16 repelling beads joined by 24 springs into a prism over an 8-gon

Classical beads a to p move in a plane. Each of the springs ab, ah, aj, bc, bk, cd, cl, de, dm, ef, en, fg, fo, gh, gp, hi, ij, ip, jk, kl, lm, mn, no, op has the energy r²/2, and each of the 120 pairs of beads adds 1/r³, r being their distance. Springs can cross. Enclose the lowest energy E₀.

Bounds are rounded outwards (lower ones down, upper ones up), the best c down, and energies in other dimensions up. Unless stated otherwise, gaps come from the printed bounds.

For any w > 0, 1/r³ ≥ m(w) − wr²/2 with m = (5/2)(w/3)^(3/5), and equality at w = 3/r⁵. Giving each pair a weight w leaves Σ m(w) plus a quadratic form in the positions, with the matrix Ω = L − L(w), where L is the springs' graph Laplacian and L(w) that of the weights. So Ω ⪰ 0 proves E₀ ≥ Σ m(w).

Equal weights. The degrees are 3, 3, 3, 3, 3, 3, 3, 3, 3, 3, 3, 3, 3, 3, 3, 3, and det(λ − L) = λ(λ − 2)³(λ − 4)³(λ − 6)(λ² − 4λ + 2)²(λ² − 8λ + 14)². Its lowest nonzero root, 0.5858, must cover the eigenvalue 16w of L(w), so w = 0.03661 (rounded down) and E₀ ≥ 21.33.

Paths. There are 24, 32, 32, 24, 8 pairs at graph distances D = 1, 2, 3, 4, 5. Try w = c/D⁵. By Cauchy–Schwarz a pair's r² is at most D times the sum of r² along a shortest path, so it loads each spring there by c/D⁴, shared equally among such paths. The loads, divided by c, are
ab ah bc cd de ef fg gh ij ip jk kl lm mn no op: 1 + 3/16 + 5/81 + 5/256 + 2/625 = 1.272
aj bk cl dm en fo gp hi: 1 + 2/16 + 2/81 + 2/256 + 1/625 = 1.1591
Loads up to 1 keep Ω ⪰ 0, so c ≈ 0.7862. The unrounded c gives m ≈ 1.1194, 0.1399, 0.0415, 0.0175, 0.0090 and E₀ ≥ 33.16. Testing Ω directly allows c = 0.8431, for 34.58.

Free weights. E is convex in the Gram matrix of the beads, so its minimum in 15 dimensions is easy to find, and its unrounded distances give the best w, here rounded down.
pairs | D | r | w | m | r in 2D
ab ah bc cd de ef fg gh ij ip jk kl lm mn no op | 1 | 1.369 | 0.624 | 0.9745 | 1.26–1.76
aj bk cl dm en fo gp hi | 1 | 1.331 | 0.717 | 1.0592 | 1.20–1.22
ac ag bd bh ce df eg fh ik io jl jp km ln mo np | 2 | 2.529 | 0.0289 | 0.1542 | 2.37–3.02
ai ak bj bl ck cm dl dn em eo fn fp gi go hj hp | 2 | 1.909 | 0.118 | 0.3588 | 1.22–2.60
ad af be bg cf ch dg eh il in jm jo kn kp lo mp | 3 | 3.305 | 0.00761 | 0.0693 | 3.19–4.11
al ap bi bm cj cn dk do el ep fi fm gj gn hk ho | 3 | 2.858 | 0.0157 | 0.1070 | 1.33–3.77
ae bf cg dh im jn ko lp | 4 | 3.577 | 0.00512 | 0.0546 | 3.39–4.81
am ao bn bp ci co dj dp ei ek fj fl gk gm hl hn | 4 | 3.563 | 0.00522 | 0.0552 | 2.11–4.61
an bo cp di ej fk gl hm | 5 | 3.817 | 0.0037 | 0.0449 | 2.17–4.95
Ω has the diagonal 0.675, 0.675, 0.675, 0.675, 0.675, 0.675, 0.675, 0.675, 0.675, 0.675, 0.675, 0.675, 0.675, 0.675, 0.675, 0.675, and exact elimination finds only the positive pivots 0.675, 0.466, 0.396, 0.362, 0.345, 0.337, 0.337, 0.01, 0.543, 0.319, 0.220, 0.148, 0.08, 0.01, 0.007. So E₀ ≥ 36.77. Weights of 14 digits (0.03 s) give 36.79, and with the best of 150 descents in 2D,
36.79 ≤ E₀ ≤ 41.53.

Relative to the upper bound, the gap is 49% with equal weights, 20% with paths, 17% with the best c and 11% with free weights. The relaxed optimum spans 3 dimensions (numerically), with Σx² = 25.6, 25.6, 7.09 along its principal axes. The trial has Σx² = 37.8, 29.8. Of the gap, from unrounded values, 6.3% is the quadratic form Ω, and the tangents lose 93.7%, led by the rows of ai (33.5%), ab (24.4%) and al (17.5%). The best energies found in 1D (108.60) and in 3D (36.80) obey the same bound.